A moment bootstrap for the pair-hopping model on the kagome lattice at n = 1

Spin-½ electrons move on an infinite two-dimensional lattice with sites A, B and C in each cell. Each cell's bonds, with the far end's cell offset in brackets, are A–B, A–C, B–C, B–A(1,0), C–A(0,1), B–C(1,−1). Each site has four bonds.

  H = Σ_bonds [−t T_ij − W P_ij] + Σ_sites U d_i,

with T_ij = Σ_σ (c†_iσ c_jσ + h.c.), n_i = n_i↑ + n_i↓, d_i = n_i↑ n_i↓ and P_ij = c†_i↑ c†_i↓ c_j↓ c_j↑ + h.c. Here t = 1, W = 0.5 and U = 4. There is n = 1 electron per site, and e is the ground-state energy per site. Which families of operators raise the lower bound on e most?

Bounds on e are rounded outwards (lower ones down, upper ones up). Gaps and percentages come from the rounded bounds.

For any operators O_a, the matrix ⟨O_a† O_b⟩ is positive semidefinite. The expectation values (moments) of a ground state averaged over the symmetries of H obey this. So the least energy of all symmetric moments that do, and that have the given density, is a lower bound, which a sum of squares certifies. Sites are named by position, so B10 is site B of cell (1,0). The equation of motion
  [c↑(A11), H] = −[c↑(B01) + c↑(C10) + c↑(B11) + c↑(C11)] + 4 n↓(A11) c↑(A11) − 0.5 c†↓(A11) [c↓(B01) c↑(B01) + c↓(C10) c↑(C10) + c↓(B11) c↑(B11) + c↓(C11) c↑(C11)]
suggests which O to try.

Positive density matrices on single bonds, kept throughout, give e ≥ −3.5312. At that optimum the amplitudes g = ⟨c†_i↑ c_j↑⟩ around a site have Σg² = 4 × 0.49614² ≈ 0.985, above Pauli's limit ⟨n↑⟩(1 − ⟨n↑⟩) = 0.500 × 0.500 ≈ 0.250. Operators are taken from windows: those of radius 0 to 2, counted in bonds, around the sites A00 B00 hold 2, 7 and 17 sites. Taking as O every c_i and c†_i in the largest window gives −1.7318. That optimum has Σg² = 4 × 0.223² ≈ 0.199. The site is empty, spin up, spin down or doubly occupied with probabilities 0.0263, 0.4737, 0.4737 and 0.0263, for which Cauchy–Schwarz allows 0.4737(√0.0263 + √0.0263)² ≈ 0.050, so no state has these moments. Adding b_iσ = (2n_i,−σ − 1)c_iσ gives −1.3663. With windows of radius 0, 1 and 2 this bound is −3.5312, −1.4244 and −1.3663.

Upper bounds come from trial states. Uncorrelated sites, filled at random so as to minimize just the on-site terms, have energy 0. A Hartree–Fock state with no appreciable local spins and about equal densities on all sites gives e ≤ −0.8219. Separate strips holding 8/9 of the bonds, in matrix-product states of bond dimension 120, give e ≤ −0.8398. A gap is the distance from a lower bound to −0.8398, relative to the energy 0.8398 gained over the uncorrelated sites.

Each round now tries every remaining family and keeps the best. One-site operators fill the window of radius 2, and the others that of radius 1, which has 9 bonds. Here a pair i, j is a bond; a triple i, j, k is any three connected sites; l is two bonds from i; ñ_i = n_i − 1; S is the spin. Adjoints and all spin components are included. The 3-site ρ is the density matrix of the sites A00 B00 C00, A01 B01 C10 and A00 B00 A10. A ground state also has ⟨[H, O]⟩ = 0, which is tried for number-conserving O of low degree whose equation needs no new moments. Trials above a size limit were skipped. Each entry is the rise of the rounded lower bound, in percent of the distance 0.5265 from −1.3663 to the upper bound, and 0 stands for anything under 0.05.
family | new moments at first | round 1 | round 2 | round 3 | round 4 | round 5 | round 6
{n_i, n_i², S_i, c†_i c_j} | 149 | 21.3 | 2.0 | 1.5 | 0 | 0 | 0
{c_i c_i, c_i c_j} | 53 | 24.1 | 4.3 | 1.6 | 0.1 | 0.1 | 0.1
ñ_i c_j | 105 | 28.3 | 6.3 | 2.8 | kept | kept | kept
S_i c_j | 132 | 20.2 | 11.2 | kept | kept | kept | kept
c†_i c_j c_j | 106 | 40.5 | kept | kept | kept | kept | kept
S_i S_j | 29 | 0 | 0 | 0 | 0 | 0 | 0
S_i b_j | 132 | 23.4 | 5.4 | 2.2 | 0.9 | kept | kept
ñ_i b_j | 105 | 25.4 | 3.5 | 1.7 | 0.2 | 0.3 | kept
c†_i c_j c_k | 793 | 6.0 | 3.6 | 1.9 | not tried | not tried | not tried
ñ_i ñ_j c_k | 495 | 4.5 | 0.4 | 0.7 | 0 | 0.1 | not tried
c_i c_l | 30 | 0 | 0 | 0 | 0 | 0 | 0
3-site ρ | 114 | 26.5 | 2.2 | 1.4 | 0.1 | 0.2 | 0.1
⟨[H, O]⟩ = 0 | 0 | no equations | 0 | 0.2 | 0 | 0 | 0
Most of what 3-site ρ offered in round 1 is also supplied by c†_i c_j c_j. Most of what ñ_i c_j offered in round 1 is also supplied by c†_i c_j c_j.

In the ladder each row adds to those above it. The last columns are some uncertified means at one optimum. Sums and limits use their unrounded values.
added | moments | largest matrix | seconds for this solve alone | lower bound | gap | d_i | T_ij | P_ij | S_i·S_j | Σg² | its Cauchy–Schwarz limit
bonds only | 10 | 4 | <0.1 | −3.5312 | 320% | 0.219 | 1.985 | 0.438 | −0.422 | 0.985 | 0.246
c_i | 23 | 17 | <0.1 | −1.7318 | 106% | 0.026 | 0.892 | 0.053 | −0.711 | 0.199 | 0.050
b_i | 53 | 34 | <0.1 | −1.3663 | 63% | 0.173 | 0.856 | 0.346 | −0.235 | 0.183 | 0.226
c†_i c_j c_j | 159 | 52 | 0.1 | −1.1530 | 37% | 0.130 | 0.799 | 0.074 | −0.301 | 0.159 | 0.192
S_i c_j | 336 | 70 | 0.4 | −1.0938 | 30% | 0.159 | 0.815 | 0.099 | −0.134 | 0.166 | 0.217
ñ_i c_j | 531 | 88 | 0.8 | −1.0790 | 28% | 0.156 | 0.813 | 0.077 | −0.134 | 0.165 | 0.215
S_i b_j | 847 | 106 | 2 | −1.0744 | 28% | 0.160 | 0.818 | 0.078 | −0.130 | 0.167 | 0.217
ñ_i b_j | 1121 | 124 | 3 | −1.0729 | 28% | 0.161 | 0.819 | 0.077 | −0.129 | 0.168 | 0.218
3-site ρ | 1152 | 124 | 2 | −1.0723 | 28% | 0.161 | 0.819 | 0.076 | −0.128 | 0.168 | 0.218
A spin with four neighbours has Σ_j S_i·S_j ≥ −1.5. In the row 'c†_i c_j c_j', a site holds a spin with probability 0.740, which allows −1.110, yet the sum is −1.206. The later rows respect this to 0.01.

From the bound −1.0723 after round 6, leaving out c_i costs 0.1672; b_i costs 0.1010; c†_i c_j c_j costs 0.0312; S_i c_j costs 0.0263; S_i b_j costs 0.0047; ñ_i c_j costs 0.0033; ñ_i b_j costs 0.0010; 3-site ρ costs 0.0006.

The gap 0.2325 of the best bound splits among the terms of H by the difference of their uncertified means:
term | coefficient per site | mean in the bound | in the best trial state | part of the gap
d_i | 4 | 0.1605 | 0.1559 | −0.018
T_ij | −2 | 0.8191 | 0.7045 | 0.229
P_ij | −1 | 0.0762 | 0.0545 | 0.022

Result: −1.0723 ≤ e ≤ −0.8398, a gap of 28%. The best mean-field energy found, −0.8219, is too high by 0.0179 to 0.2504.